Weighted Anderson clusters for a spin-½ Heisenberg strip with four sites, two pentagons and one hexagon per cell

Each cell n ∈ ℤ has spins aₙ, bₙ, cₙ and dₙ of length ½ (ħ = 1), and

H = Σₙ [2 (aₙ·bₙ + bₙ·aₙ₊₁ + dₙ·bₙ₊₁) + aₙ·dₙ + bₙ·cₙ + 0.75 cₙ·cₙ₊₁].

Bound the ground-state energy per cell, e, by sharing each coupling among its copies in a finite cluster, equally and then optimally.

Gaps come from the printed, rounded bounds.

If the translates of K add up to H, then e is at least K's lowest level. All bounds are verified and rounded outwards. On the consecutive sites c₁, d₁, a₂, b₂, c₂, d₂, a₃ (written c₁…a₃), equal shares give

K = 2 (a₂·b₂ + b₂·a₃ + d₁·b₂) + a₂·d₂ + b₂·c₂ + (3/4) c₁·c₂.

The sectors of K begin at −3.6833 for total spin ½ (14 multiplets), −3.065 for 3/2 (14), −2.298 for 5/2 (6) and 2.1875 for 7/2 (1). So e ≥ −3.684.

On d₁…c₃, equal shares give

K = a₂·b₂ + a₃·b₃ + a₂·d₂ + (1/2) (b₂·c₂ + b₃·c₃) + 2 b₂·a₃ + (3/4) c₂·c₃ + d₁·b₂ + d₂·b₃.

The sectors of K begin at −3.4351 for total spin 0 (14 multiplets), −3.326 for 1 (28), −2.568 for 2 (20), −0.959 for 3 (7) and 2.1875 for 4 (1). So e ≥ −3.436.

The lowest multiplet has ⟨a₂·b₂⟩ = −0.02 and ⟨a₃·b₃⟩ = −0.43; ⟨b₂·c₂⟩ = −0.02 and ⟨b₃·c₃⟩ = −0.11; ⟨d₁·b₂⟩ = −0.46 and ⟨d₂·b₃⟩ = −0.18. To first order, moving part of a positive coupling to a copy with a higher mean raises the level, though the joint optimum need not follow this for every copy. Optimizing and rounding gives

K = 1.3 a₂·b₂ + 0.7 a₃·b₃ + a₂·d₂ + 0.7 b₂·c₂ + 0.3 b₃·c₃ + 2 b₂·a₃ + 0.75 c₂·c₃ + 1.1 d₁·b₂ + 0.9 d₂·b₃.

The sectors of K begin at −3.350 for total spin 0, −3.352 for 1, −2.632 for 2, −1.210 for 3 and 2.1875 for 4. So e ≥ −3.352. This cluster's −3.351 in the table below uses the shares before rounding.

Matrix-product states of bond dimension χ give e ≤ −2.341 (χ = 2), −2.542 (χ = 4), −2.663 (χ = 8), −2.783 (χ = 16), −2.809 (χ = 32) and −2.817 (χ = 48). For 11 of the 27 clusters tried, picked by their results, the table has the lower bound with equal shares, that level's total spin, and the bound with optimized shares. A gap is the distance to −2.817 as a fraction of |e| ≈ 2.817.

cluster | spins | states | equal shares | total spin | gap | optimized | gap | time
c₁…a₃ | 7 | 128 | −3.684 | ½ | 31% | −3.684 | 31% | 0.02 s
d₁…c₃ | 8 | 256 | −3.436 | 0 | 22% | −3.351 | 19% | 0.05 s
c₁…c₃ | 9 | 512 | −3.362 | ½ | 19% | −3.227 | 15% | 0.08 s
a₁…b₃ | 10 | 1024 | −3.569 | 0 | 27% | −3.308 | 17% | 0.2 s
b₁…c₃ | 10 | 1024 | −3.318 | 0 | 18% | −3.129 | 11% | 0.1 s
c₁…d₃ | 10 | 1024 | −3.299 | 0 | 17% | −3.193 | 13% | 0.2 s
d₁…a₄ | 10 | 1024 | −3.418 | 0 | 21% | −3.285 | 17% | 0.2 s
a₁…c₃ | 11 | 2048 | −3.363 | ½ | 19% | −3.115 | 11% | 0.2 s
d₁…c₄ | 12 | 4096 | −3.179 | 0 | 13% | −3.028 | 7.5% | 0.2 s
d₁…d₄ | 13 | 8192 | −3.100 | 3/2 | 10% | −3.001 | 6.5% | 0.7 s
b₁…c₄ | 14 | 16384 | −3.201 | 0 | 14% | −2.994 | 6.3% | 1 s

So −2.994 ≤ e ≤ −2.817. The lower bound comes from the row b₁…c₄, whose shares are listed below. The cluster a₁…b₃, which cuts b₀·a₁, c₀·c₁, d₀·b₁ on the left and a₃·d₃, b₃·c₃, b₃·a₄, c₂·c₃ on the right, leaves an optimized gap of 0.491, which is 1.6 times the 0.312 of b₁…c₃, which cuts a₁·b₁, a₁·d₁, c₀·c₁, d₀·b₁ on the left and a₃·d₃, b₃·a₄, c₃·c₄ on the right. On a₁…c₃ optimizing gains 0.248. With the rest kept equal, reweighting aₙ·bₙ, bₙ·aₙ₊₁ and dₙ·bₙ₊₁ alone recovers 88% of the unrounded gain; aₙ·dₙ and bₙ·cₙ alone, 19%; cₙ·cₙ₊₁ alone, under 0.1% (separate gains need not add up).

On b₁…c₄, the rounded shares below, listed from left to right, prove e ≥ −2.994. At the optimum, some state of the lowest level gives all copies of a term one mean. The means are uncertified.

term | copies' means at equal shares | new shares | common mean at the optimum | trial state
aₙ·bₙ | −0.20, −0.09, −0.60 | 0.69, 1.09, 0.22 | −0.210 | −0.206
aₙ·dₙ | −0.18, −0.58 | 0.56, 0.44 | −0.362 | −0.294
bₙ·cₙ | −0.12, −0.04, −0.05, −0.13 | 0.07, 0.41, 0.43, 0.09 | −0.120 | −0.123
bₙ·aₙ₊₁ | −0.64, −0.29, −0.21 | 0.26, 1.02, 0.72 | −0.420 | −0.378
cₙ·cₙ₊₁ | −0.64, −0.29, −0.63 | 0.15, 0.37, 0.23 | −0.467 | −0.407
dₙ·bₙ₊₁ | −0.60, −0.64, −0.25 | 0.62, 1.03, 0.35 | −0.450 | −0.464

Periodic rings have the uncertified energies per cell −2.7231 for 3 cells (above [−2.994, −2.817]) and −2.9329 for 4 (inside).

With coupling J on aₙ·bₙ, bₙ·aₙ₊₁ and dₙ·bₙ₊₁, the cluster d₁…c₃ has these rounded best shares. The upper bounds use χ ≤ 16.

J | equal-share bound | shares of aₙ·bₙ | bₙ·cₙ | dₙ·bₙ₊₁ | e ≥ | e ≤
0.5 | −1.875 | 0.25, 0.25 | 0.6, 0.4 | 0.1, 0.4 | −1.845 | −1.641
1 | −2.386 | 0.65, 0.35 | 0.65, 0.35 | 0.4, 0.6 | −2.314 | −1.893
3 | −4.530 | 1.95, 1.05 | 0.7, 0.3 | 1.9, 1.1 | −4.467 | −3.853
4 | −5.805 | 2.6, 1.4 | 0.65, 0.35 | 2.75, 1.25 | −5.621 | −5.001